How much do the electrons of No⁷⁵⁺ repel?

No⁷⁵⁺ (cobalt-like nobelium) has 27 electrons and a fixed nucleus, with H = Σᵢ(−½∇ᵢ² − 102/rᵢ) + W (continuum, nonrelativistic, atomic units), where W sums 1/rᵢⱼ over 351 pairs. Bound ⟨W⟩ and ⟨Σ1/rᵢ⟩ in an exact ground state, of energy E.

Bounds are rounded outwards (lower ones down, upper ones up). The gap and percentages come from the printed numbers.

The Hartree–Fock determinant [Ar] 3d⁹ ²D gives E ≤ −27188. So for any number t, a lower bound L on H + tW gives, in the ground state, t⟨W⟩ ≥ L − E ≥ L + 27188. Smearing the 27 electrons to Gaussians of width s lowers their repulsion, and their difference from a screening charge (charges q shaped like exp(−r²/a²)) has a positive Coulomb energy. Dropping that square gives Onsager's inequality W ≥ Σᵢu(rᵢ) − D, with u(r) = maxₛ[Σq erf(r/√(a² + s²))/r − 1/(√(2π)s)] and D = ΣΣqq′/√(π(a² + a′²)). That leaves independent electrons, whose lowest levels we add up. At t = 0, (q, a) = (1.9, 0.015), (7.2, 0.045), (17.8, 0.12) gives D ≤ 3378.30 (the unrounded sum of self-energies near 96.0, 460, 1053 and cross terms near 325, 316, 1128). At a few radii, with one term for each Gaussian and the smeared electron's self-energy last, adding the terms as rounded:

r | best s | u(r) | screened charge 102 − ru
0.01 | 0.010 | 108 + 174 + 166 − 40 = 408 | 97.9
0.02 | 0.013 | 80 + 163 + 165 − 31 = 377 | 94.5
0.05 | 0.022 | 37.7 + 121.2 + 155.9 − 18.1 = 296.7 | 87.2
0.1 | 0.037 | 19.0 + 70.9 + 131.7 − 10.8 = 210.8 | 80.9
0.2 | 0.073 | 9.5 + 36.0 + 85.1 − 5.5 = 125.1 | 77.0

Lower bounds on the filled levels of −½∇² − 102/r + u are 1s² −4809.06, 2s² −1018.62, 2p⁶ −998.02, 3s² −397.23, 3p⁶ −387.54, 3d⁹ −369.79, so E ≥ −24091.29 − 3378.30 ≥ −27470. That gap, 282 or 1.0% of the upper bound's size, gets divided by t, so t can't be small, while a large t distorts the atom.

The ground state's kinetic energy is |E| (virial theorem), so rescaling it gives the sharper 2|E| − t⟨W⟩ ≤ 2√(|E||L|). As |E| − √(|E||L|) grows with |E| here, 27188 may stand for |E|. The table shows both versions.

t | L | ⟨W⟩, plain | ⟨W⟩, rescaled
−1 | −30634 | ≤ 3446 | ≤ 3344
−0.95 | −30469 | ≤ 3454 | ≤ 3356
−0.7 | −29652 | ≤ 3520 | ≤ 3444
−0.5 | −29012 | ≤ 3648 | ≤ 3589
−0.2 | −28077 | ≤ 4445 | ≤ 4410
0.3 | −26584 | ≥ 2013 | ≥ 2024
0.7 | −25449 | ≥ 2484 | ≥ 2525
1 | −24633 | ≥ 2555 | ≥ 2618
1.5 | −23343 | ≥ 2563 | ≥ 2660
2 | −22145 | ≥ 2521 | ≥ 2650
3 | −20065 | ≥ 2374 | ≥ 2554

At t = −1, the repulsion is gone, and L = −102²(2/2 + 8/8 + 17/18). Hence ⟨W⟩ ≤ 2(27188 − √(27188 × 30634))/(−1) ≤ 3344.

At t = 1.5, with u and D multiplied by 2.5, (q, a) = (2, 0.016), (7.1, 0.049), (17.7, 0.15) gives 2.5D ≤ 7044.15 (the unrounded sum of self-energies near 249, 1026, 2083 and cross terms near 777, 662, 2247) and, per electron, the lower bounds 1s² −4333.69, 2s² −676.73, 2p⁶ −633.87, 3s² −177.62, 3p⁶ −160.52, 3d⁹ −128.47, so H + tW ≥ −16298.65 − 7044.15 ≥ −23343. Hence ⟨W⟩ ≥ 2(27188 − √(27188 × 23343))/1.5 ≥ 2660.

So 2660 ≤ ⟨W⟩ ≤ 3344, around the determinant's 3257. The width is 21% of that value and 2.4 times the energy gap, and rescaling removed 23% of the plain interval. The virial theorem also gives 102⟨Σ1/rᵢ⟩ = ⟨W⟩ + 2|E|, so ⟨Σ1/rᵢ⟩ is between (2660 + 54376)/102 ≥ 559.1 and (3344 + 54940)/102 ≤ 571.5. The determinant has 2 × 101.45 + 2 × 24.27 + 6 × 24.29 + 2 × 9.97 + 6 × 9.90 + 9 × 9.83 ≈ 565.0, subshell by subshell. The ratio of repulsion to nuclear attraction, ⟨W⟩/(⟨W⟩ + 2|E|), lies between 0.046 and 0.058.